Barta bounds for the even (1,0) level of charges 2 and 1 in a plane at R = 1

An electron in ℝ² has H = −½Δ − 2/r_A − 1/r_B in atomic units, with A and B fixed 1 apart. With ξ = r_A+r_B and η = r_B−r_A, the even (1,0) state is f(ξ)g(η), where f has one node and g has no node. We enclose its energy E without any integral.

Bounds are rounded outwards (lower ones down, upper ones up). Gaps come from the printed bounds.

For E = −2p², 2r_Ar_B(H−E) acts on fg as the sum of
X = −(ξ²−1)∂² − ξ∂ + p²(ξ²−1) − 3ξ and Y = −(1−η²)∂² + η∂ + p²(1−η²) − η.
X's second eigenvalue α and Y's lowest β grow with p and cancel at this level, so α + β ≥ 0 at some p proves E ≥ −2p². Barta's inequality, applied between the nodes, keeps them within the ranges of Xf/f and Yg/g for trial functions with the right numbers of nodes. These ratios have poles unless Xf and Yg vanish at the nodes.

From below, take p = 0.835, t = (ξ−1)/(ξ+1) in [0,1), and f = (ξ+1)^(1.3) e^(−0.835ξ)h(t). Then Xf/f has the term (1.67×1.8 − 3)ξ ≥ 0.006, and the rest is −2.821 − 1.04t − [t(1−t)²h″ + (0.5 − 2.74t − 1.1t²)h′]/h. Put h = (t−0.17)exp(∫v dt) with v ≈ −0.0103, which makes Xf vanish at 0.17. That makes the rest
0.1253 − 0.0060t + 0.0095t² − 0.0001t³,
whose turning and end values are 0.1253 at t = 0, 0.1244 at 0.32 and 0.1287 at 1. Adding the ξ term's 0.006, α ≥ 0.130.
Put g = exp(∫v dη) with v = 0.91 − 0.03η. Then Yg/g = 0.6972 − η − 0.6972η² − (1−η²)(0.7981 − 0.0546η + 0.0009η²) + η(0.91 − 0.03η)
= −0.1009 − 0.0354η + 0.0700η² − 0.0546η³ + 0.0009η⁴,
which runs from 0.0600 at η = −1 to −0.1200 at 1. So β ≥ −0.120, α + β ≥ 0.01, and E ≥ −2(0.835)² ≥ −1.395. Here and below, coefficients are shown rounded, but each step and value uses the exact ones.

From above, take p = 0.829, and f = (ξ+1)^(1.309) e^(−0.829ξ)h(t). Then Xf/f has the term (1.658×1.809 − 3)ξ ≤ −0.000678, and the rest is −2.8248 − 1.0590t − [t(1−t)²h″ + (0.5 − 2.698t − 1.118t²)h′]/h. Put h = (t−0.1722)exp(∫v dt) with v = ℓ + (t−0.1722)(−0.002), where ℓ ≈ −0.0095 has the least degree that makes Xf vanish at 0.1722. That makes the rest
0.0834 + 0.0062t − 0.0085t² + 0.0037t³ − (3×10⁻⁵)t⁴ − (4×10⁻⁶)t⁵,
whose turning and end values are 0.0834 at t = 0, 0.0849 at 0.63, 0.0848 at 0.90 and 0.0849 at 1. Adding the ξ term's −0.000678, α ≤ 0.085.
Put g = exp(∫v dη) with v = 0.994 − 0.094η. Then Yg/g = 0.6872 − η − 0.6872η² − (1−η²)(0.8940 − 0.1869η + 0.0088η²) + η(0.994 − 0.094η)
= −0.2068 + 0.1809η + 0.1040η² − 0.1869η³ + 0.0088η⁴,
whose turning and end values are −0.0880 at η = −1, −0.2503 at −0.41, −0.0876 at 0.81 and −0.1000 at 1. So β ≤ −0.087, α + β ≤ −0.002, and E ≤ −2(0.829)² ≤ −1.3744.

At p = 0.835, α's floor 0.130 becomes −0.38 with the node 0.17 at 0.16 and −0.10 with the node 0.17 at 0.18. At p = 0.835, β's floor −0.120 becomes −1.03 without the coefficient 0.91 and −0.147 without the coefficient −0.03. Without (ξ+1)^(1.3), Xf/f would fall like −2.165ξ and give no bound.

Tuning p, the nodes and the polynomials in the two exponents, of the listed degrees in t and η, gives these bounds on E. It starts from a fit to the finite-difference results below. The slack is how far the floors lie under α and β at the true p.
degrees | lower | upper | gap/(−E) | slack under α, β | time
1, 0 | −1.74 | −1.02 | 52% | 0.0005, 0.9 | 50 ms
1, 1 | −1.390 | −1.344 | 3.3% | 0.0005, 0.02 | 60 ms
2, 2 | −1.387 | −1.376 | 0.79% | 1×10⁻⁵, 0.006 | 60 ms
2, 3 | −1.3851 | −1.3824 | 0.20% | 1×10⁻⁵, 0.002 | 70 ms
3, 4 | −1.38455 | −1.38384 | 0.051% | 1×10⁻⁶, 0.0009 | 80 ms
4, 6 | −1.384276 | −1.384229 | 0.0034% | <10⁻⁶, 7×10⁻⁵ | 90 ms
5, 8 | −1.3842539 | −1.3842511 | 0.00020% | <10⁻⁶, 4×10⁻⁶ | 90 ms

Finite differences, uncertified, give E ≈ −1.38425 and α = −β ≈ 0.1101, with f vanishing at t ≈ 0.171. At degree 2, the best Yg/g touches its floor at 0.31 (weight 0.43) and 1.00 (weight 0.57), the weights being the Lagrange multipliers of the search for the highest floor. As a distribution these have ⟨η⟩ = 0.70 and ⟨η²⟩ = 0.61, against the true 0.67 and 0.63.